Frustrating spins 1/2 and 5/2 on a butterfly with four outer sites

Sites 1, 2, 3, 4 have spin s = 5/2; sites 5, 6, 7, 8 have spin s = 1/2. H = Σ J Sᵢ·Sⱼ over 13 bonds:
J = 1 on 1–3, 1–4, 2–3, 2–4, 3–5, 3–7, 4–6, 4–8
J = x on 1–2, 1–5, 1–6, 2–7, 2–8
As x rises from 0, bound the first point x* at which the ground state's total spin changes.

Bounds are rounded outwards (lower ones down, upper ones up), and the intercepts and slopes of the states' lines are rounded up. Percentages come from the printed bounds.

Write H = A + xB. For x ≤ 0, Lieb–Mattis applies to the sublattices {1,2,5,6,7,8} and {3,4}, of spins 2×5/2 + 4×1/2 = 7 and 2×5/2 = 5, so S = 2. Let E be the lowest energy with S = 2, and F that of the other 12 sectors. Certified diagonalization (0.1 s) gives, at x = 0:
S | multiplets | energy ≥ | slope ⟨B⟩ ≤
0 | 78 | −30.430 | 6.074
1 | 216 | −32.632 | 8.568
2 | 312 | −34.728 | 11.080
3 | 360 | −32.265 | 10.996
4 | 360 | −28.965 | 10.899
5 | 316 | −24.808 | 10.807
The 7 sectors left out have energy ≥ −19.772.

Split B into solvable pieces, with S(…) summing spins:
  0.5 S₁·S(2,5,6) ≥ −0.5×(5/2)×(7/2 + 1) = −5.625; likewise S₂·S(1,7,8)
  0.5 S₁·S(5,6) ≥ −0.5×1×(5/2 + 1) = −1.75; likewise S₂·S(7,8)
Pairs in several pieces get their full J: 2×0.5 = 1 on 1–2, 1–5 (and pairs equivalent by symmetry). So B ≥ −2×5.625 − 2×1.75 = −14.75. By Weyl, F ≥ −32.632 − 14.75x while E's state at x = 0 gives E ≤ −34.727 + 11.08x, so x* ≥ 2.095/25.83 ≥ 0.0811.

E and F are concave, so they lie above their chords and below their states' lines ⟨A⟩ + x⟨B⟩. The spin holds while one of E's lines is under F's chords, and has changed once one of F's lines is under E's chords. A coarse scan first finds the spin changed at x = 1, so start there.
x = 1: E ≥ −25.682 with line −19.626 − 6.054x, and F ≥ −26.934 (S = 0) with line −26.828 − 0.105x.
  −34.727 + 11.08x minus F's chord is −2.095 at 0 and 3.287 at 1, so x* ≥ 1×2.095/5.382 ≥ 0.38.
  −26.828 − 0.105x minus E's chord is 7.9 at 0 and −1.251 at 1, so x* ≤ 1×7.9/9.151 ≤ 0.87.
x = 0.5: E ≥ −29.217 with line −34.685 + 10.938x, and F ≥ −28.433 (S = 1) with line −31.6 + 6.337x.
  [0, 0.5] is safe: at worst, at 0.5, −29.216 < −28.433.
  −34.685 + 10.938x minus F's chord is −0.783 at 0.5 and 3.187 at 1, so x* ≥ 0.5 + 0.5×0.783/3.97 ≥ 0.59.
  −26.828 − 0.105x minus E's chord is 2.3365 at 0.5 and −1.251 at 1, so x* ≤ 0.5 + 0.5×2.3365/3.5875 ≤ 0.83.
x = 0.7: E ≥ −27.043 with line −34.586 + 10.777x, and F ≥ −27.273 (S = 1) with line −31.016 + 5.35x.
  −34.586 + 10.777x minus F's chord is −0.7645 at 0.5 and 0.2309 at 0.7, so x* ≥ 0.5 + 0.2×0.7645/0.9954 ≥ 0.6536.
  −31.016 + 5.35x minus E's chord is 0.876 at 0.5 and −0.228 at 0.7, so x* ≤ 0.5 + 0.2×0.876/1.104 ≤ 0.6587.
x = 0.655: E ≥ −27.5289 with line −34.6207 + 10.8275x, and F ≥ −27.5168 (S = 1) with line −31.137 + 5.5273x.
  [0.5, 0.655] is safe: at worst, at 0.655, −27.528 < −27.517.
  −34.6207 + 10.8275x minus F's chord is −0.0118875 at 0.655 and 0.23155 at 0.7, so x* ≥ 0.655 + 0.045×0.0118875/0.2434375 ≥ 0.6571.
  −31.137 + 5.5273x minus E's chord is 0.0122815 at 0.655 and −0.22489 at 0.7, so x* ≤ 0.655 + 0.045×0.0122815/0.2371715 ≤ 0.6574.

So 0.6571 ≤ x* ≤ 0.6574. The width is 0.046% of the lower end, and Weyl's bound reached 12% of that end. To first order in x, S = 1 would cross at (−32.632 + 34.728)/(11.08 − 8.568) ≈ 0.834. Classical spins start to cant near 0.642. Further diagonalization finds a ground state with S = 1 at x = 0.659; S = 0 at x = 1; S = 2 at x = 1.5; S = 3 at x = 2; S = 4 at x = 3 and 5; S = 0 at x = 10.